22 free fermions in a polyomino of 16 squares

· · · · A ·
· · · · B ·
C D E F G ·
H I J K L M
· · N O P ·

A to P are unit squares. Spinless fermions fill the lowest 22 levels λₙ of the continuum −∇² in their union, which has hard walls. Bound each level and the total energy. How evenly do they spread?

Bounds are rounded outwards (lower ones down, upper ones up). Gaps and percentages come from the printed bounds.

With area 16, the Li–Yau bound on the sum is 2π×22²/16 ≥ 190.0. Cutting the region into rectangles, and freeing each side that isn't entirely wall, lowers every level. A rectangle's levels are π² times the sum of (half-waves/length)² along x and y:

piece | size | hard on | levels/π²
AB | 1×2 | left, right, top | 1 + (1/4)² = 17/16; 1 + (3/4)² = 25/16; too high: 1 + (5/4)² = 41/16
CDHI | 2×2 | left, bottom, top | (1/4)² + (1/2)² = 5/16; (3/4)² + (1/2)² = 13/16; (1/4)² + 1 = 17/16; (3/4)² + 1 = 25/16; too high: (5/4)² + (1/2)² = 29/16
EFGJKLNOP | 3×3 | bottom | 0 + (1/6)² = 1/36; (1/3)² + (1/6)² = 5/36; 0 + (1/2)² = 1/4; (1/3)² + (1/2)² = 13/36; (2/3)² + (1/6)² = 17/36; 0 + (5/6)² = 25/36; (2/3)² + (1/2)² = 25/36; (1/3)² + (5/6)² = 29/36; 1 + (1/6)² = 37/36; (2/3)² + (5/6)² = 41/36; 1 + (1/2)² = 5/4; 0 + (7/6)² = 49/36; (1/3)² + (7/6)² = 53/36; 1 + (5/6)² = 61/36; (2/3)² + (7/6)² = 65/36; (4/3)² + (1/6)² = 65/36; too high: (4/3)² + (1/2)² = 73/36
M | 1×1 | right, bottom, top | (1/2)² + 1 = 5/4; too high: (3/2)² + 1 = 13/4

Hard partitions raise every level:

piece | size | levels/π²
AB | 1×2 | 1 + (1/2)² = 5/4; 1 + 1 = 2; too high: 1 + (3/2)² = 13/4
CDHI | 2×2 | (1/2)² + (1/2)² = 1/2; (1/2)² + 1 = 5/4; 1 + (1/2)² = 5/4; 1 + 1 = 2; (1/2)² + (3/2)² = 5/2; (3/2)² + (1/2)² = 5/2; too high: 1 + (3/2)² = 13/4
EFGJKLNOP | 3×3 | (1/3)² + (1/3)² = 2/9; (1/3)² + (2/3)² = 5/9; (2/3)² + (1/3)² = 5/9; (2/3)² + (2/3)² = 8/9; (1/3)² + 1 = 10/9; 1 + (1/3)² = 10/9; (2/3)² + 1 = 13/9; 1 + (2/3)² = 13/9; (1/3)² + (4/3)² = 17/9; (4/3)² + (1/3)² = 17/9; 1 + 1 = 2; (2/3)² + (4/3)² = 20/9; (4/3)² + (2/3)² = 20/9; too high: 1 + (4/3)² = 25/9
M | 1×1 | 1 + 1 = 2; too high: 1 + 2² = 5

Crouzeix–Raviart levels μₙ on triangles of diameter at most h give 1/λₙ ≤ 1/μₙ + (0.1893h)² (Liu). This proves λ₂₇ ≥ 27.3, which lets the Lehmann–Goerisch method turn 26 piecewise polynomial Ritz functions into lower bounds. Level by level, there are four lower bounds and two upper ones:

n | ≥ cut | ≥ enclosing 6×5 box | ≥ Liu | ≥ Lehmann | ≤ Ritz | ≤ partitioned
1 | 0.27 | 0.66 | 1.83 | 1.8421 | 1.8422 | 2.20
2 | 1.37 | 1.49 | 3.35 | 3.3714 | 3.3716 | 4.94
3 | 2.46 | 1.85 | 4.91 | 4.9520 | 4.9521 | 5.49
4 | 3.08 | 2.67 | 5.26 | 5.3009 | 5.3010 | 5.49
5 | 3.56 | 2.86 | 7.32 | 7.3964 | 7.3965 | 8.78
6 | 4.66 | 3.82 | 8.21 | 8.3193 | 8.3194 | 10.97
7 | 6.85 | 4.04 | 9.61 | 9.7341 | 9.7343 | 10.97
8 | 6.85 | 4.64 | 10.57 | 10.6920 | 10.6921 | 12.34
9 | 7.95 | 4.78 | 10.88 | 10.9956 | 10.9958 | 12.34
10 | 8.01 | 5.96 | 11.50 | 11.6123 | 11.6124 | 12.34
11 | 10.14 | 6.02 | 12.69 | 12.8574 | 12.8575 | 14.26
12 | 10.48 | 6.59 | 13.18 | 13.3626 | 13.3627 | 14.26
13 | 10.48 | 7.24 | 14.03 | 14.2462 | 14.2464 | 18.65
14 | 11.24 | 7.41 | 15.29 | 15.5245 | 15.5247 | 18.65
15 | 12.33 | 7.93 | 16.43 | 16.7066 | 16.7068 | 19.74
16 | 12.33 | 8.43 | 16.80 | 17.0681 | 17.0684 | 19.74
17 | 13.43 | 8.78 | 18.34 | 18.6138 | 18.6146 | 19.74
18 | 14.53 | 10.14 | 19.35 | 19.7391 | 19.7393 | 19.74
19 | 15.42 | 10.26 | 19.48 | 19.8515 | 19.8523 | 21.94
20 | 15.42 | 10.40 | 20.46 | 20.8724 | 20.8736 | 21.94
21 | 16.72 | 10.70 | 21.37 | 21.8037 | 21.8054 | 24.68
22 | 17.82 | 10.96 | 22.93 | 23.3931 | 23.3985 | 24.68

Below, bracketing sums the cut and partitioned columns, and the finer Liu row and the last row sum theirs. The other rows are separate runs. Rows with a polynomial degree use Lehmann–Goerisch and Ritz, on meshes that are plain or graded towards the re-entrant corners. Liu's totals are compared with the last upper bound.

method | size | total ≥ | total ≤ | gap/upper | time
bracketing | 4 and 4 pieces | 205 | 324 | 37% | –
Liu, h = 0.50 | 362 edges | 232.7 | – | 19% | 70 ms
Liu, h = 0.13 | 6056 edges | 283.7 | – | 1.6% | 1.0 s
degree 2 | 107 functions | no bound, as Ritz value 26 is 31.76 | 314.6 | – | 9 ms
degree 3 | 256 functions | 266 | 291 | 8.6% | 40 ms
degree 3, graded | 664 functions | 274 | 290 | 5.5% | 80 ms
degree 5, graded | 3066 functions | 288.255 | 288.268 | 0.0045% | 0.3 s

A uniform gas would have 1.38 particles per unit area. The trial determinant has these densities, uncertified:

   ·    ·    ·    · 0.93    ·
   ·    ·    ·    · 1.15    ·
1.11 1.52 1.50 1.50 1.45    ·
1.13 1.57 1.84 1.88 1.75 0.93
   ·    · 1.15 1.46 1.13    ·